An off-centre donor in a parabolic dot

The confinement has ω_x = 4, ω_y = 4 and ω_z = 2. In effective atomic units and without spin, H = ½p² + 8(x − 1)² + 8y² + 2z² − 1/r. Enclose E, the lowest level with even parity under y → −y and odd parity under z → −z, in the 3D continuum.

Bounds, including intermediate ones, are rounded outwards (lower ones down, upper ones up). Gaps and percentages come from the printed numbers.

Expanded, H = H₀ − 1/r with H₀ = ½p² + 8ρ² + 2z² − 16x + 8, where ρ² = x² + y². Its normal modes have Ω = 4 along x; Ω = 4 along y; Ω = 2 along z, with one quantum of 2 for the odd parity. So its spectrum in the sector starts at E₀ = 7.

Dropping the harmonic terms leaves the Coulomb level n = 2, so E ≥ −1/8. Giving 0.085p² to the attraction puts its level n = 2 at −0.125/0.17. Then H₀ − 0.085p² starts at 7·√0.83 ≥ 6.3773. Together, E ≥ 5.6420. From above, the trial function r e^(−λr) with nℓ, abs(m) = 2p, 0 has ⟨H⟩ = 0.5λ² − 0.5λ + 8 + 33/λ², and λ = 3 gives E ≤ 14.6667.

To prove E ≥ ε, show that H − ε has no negative eigenvalue. For a share t of the kinetic energy, write H − ε = [t(p² + λ²)/2 − 1/r] + W. The bracket is diagonal in the Sturmians, which are Coulomb functions with the common exponent λ and ⟨1/r⟩ = 1. Its entries are tλn − 1, with n = radial nodes + ℓ + 1, so only the first few are negative. If W ≥ 0, then W ≥ WP(PWP)⁻¹PW for any projector P (Aronszajn), and with P on a few Sturmians that leaves a finite matrix. For one function φ, with w = ⟨s, Wφ⟩ on each Sturmian s, the determinant changes sign, so that one negative eigenvalue is lifted, if ⟨φ, Wφ⟩ + Σw²/(tλn − 1) < 0. Sturmians left out of a table have w = 0.

Take t = 0.092, λ = 4 and ε = 5.93. Then H₀ − 0.046p² starts at 7·√0.908 ≥ 6.6702. That is at least ε + tλ²/2 = 6.666, so W ≥ 0. For the single Sturmian φ with nℓ, abs(m) = 2p, 0,
  Wφ = [7.264/r − 5.93 + 8ρ² + 2z² − 16x]φ.
The table has each operator's element between s and φ at λ = 1. By scaling, w is their sum with the weights −5.93/4 = −1.4825, 8/4³ = 0.125, 2/4³ = 0.03125 and −16/4² = −1, plus 7.264 for s = φ.
s (nℓ, abs(m)) | overlap | ρ² | z² | x | w | tλn − 1 | w²/(tλn − 1)
2p, 0 | 2 | 6 | 9 | 0 | 5.330 | −0.264 | −107.6
3p, 0 | −1 | −9 | −27/2 | 0 | −0.06438 | 0.104 | 0.040
3d, 1 | 0 | 0 | 0 | −3 | 3.000 | 0.104 | 86.54
4p, 0 | 0 | 9√10/5 | 27√10/10 | 0 | 0.9783 | 0.472 | 2.028
4d, 1 | 0 | 0 | 0 | √6/2 | −1.225 | 0.472 | 3.179
4f, 0 | 0 | −12√10/5 | 12√10/5 | 0 | −0.7115 | 0.472 | 1.073
5p, 0 | 0 | −3√5/5 | −9√5/10 | 0 | −0.2306 | 0.84 | 0.06331
5f, 0 | 0 | 6√5/5 | −6√5/5 | 0 | 0.2516 | 0.84 | 0.07536
The last column and ⟨φ, Wφ⟩ = 5.330 add up to −9.3 < 0. That lifts the bracket's only negative entry, so E ≥ 5.93.

Now P takes all Sturmians with n ≤ N. The upper bound is Rayleigh–Ritz's in the same shells, with its own λ, and both are checked in interval arithmetic.
N | functions | λ | t | lower | upper | gap/binding | seconds, given λ
2 | 1 | 4 | 0.092 | 5.93 | 14.7 | 11 | 0.01
3 | 3 | 4 | 0.077 | 6.10 | 9.4 | 4.1 | 0.01
4 | 7 | 4 | 0.072 | 6.16 | 7.4 | 1.6 | 0.01
6 | 22 | 4 | 0.0693 | 6.197 | 6.40 | 0.26 | 0.04
8 | 50 | 6 | 0.037 | 6.2032 | 6.227 | 0.030 | 0.02
11 | 125 | 5 | 0.04961 | 6.204031 | 6.20483 | 0.0010 | 0.2
15 | 308 | 6 | 0.03696 | 6.204053 | 6.204118 | 8.2e-5 | 1
18 | 525 | 6 | 0.03696 | 6.204097 | 6.204109 | 1.5e-5 | 3
The binding energy obeys 0.795891 ≤ E₀ − E ≤ 0.795903, and relative gaps use its lower end. The earlier lower bounds fall short of the best upper one by 795% (free atom), 71% (shared kinetic energy) and 34% (one-function projection). For a host like InAs (mass 0.023, permittivity 15) the energy unit is 2.78 meV, so this level lies about 2.21 meV below E₀.

Keeping only the lowest angular momenta, at N = 15 and the same λ, with t searched afresh:
max ℓ | its weight in ψ at N = 18 (uncertified) | lower | upper
1 | 0.2749 | 5.77 | 14.1
2 | 0.4256 | 6.05 | 8.9
3 | 0.2235 | 6.170 | 6.98
4 | 0.0590 | 6.198 | 6.42
5 | 0.0128 | 6.2028 | 6.267

The best Ritz function's moments (uncertified), with the first trial's in brackets, are ⟨1/r⟩ ≈ 0.809 (1.50), ⟨x²⟩ ≈ 1.06 (0.167), ⟨y²⟩ ≈ 0.123 (0.167), ⟨z²⟩ ≈ 0.713 (0.500) and ⟨x⟩ ≈ 0.969 (0).

Varying the offset, which leaves E₀ the same:
offset | binding at least | at most
0.1 | 1.23823 | 1.23824
0.6 | 1.02128 | 1.02135
1 | 0.79589 | 0.79591
1.3 | 0.66369 | 0.66391

The sector's lowest level of H + gx is concave in g, and its slope is the mean ⟨x⟩. So the chords between lower bounds at ±g and E ≤ 6.204109 enclose that mean.
g | lower at g | lower at −g | mean ≥ | ≤
5 | 10.249392 | 0.559504 | 0.80 | 1.13
0.5 | 6.680428 | 5.711732 | 0.952 | 0.985
0.05 | 6.252448 | 6.155575 | 0.9667 | 0.9707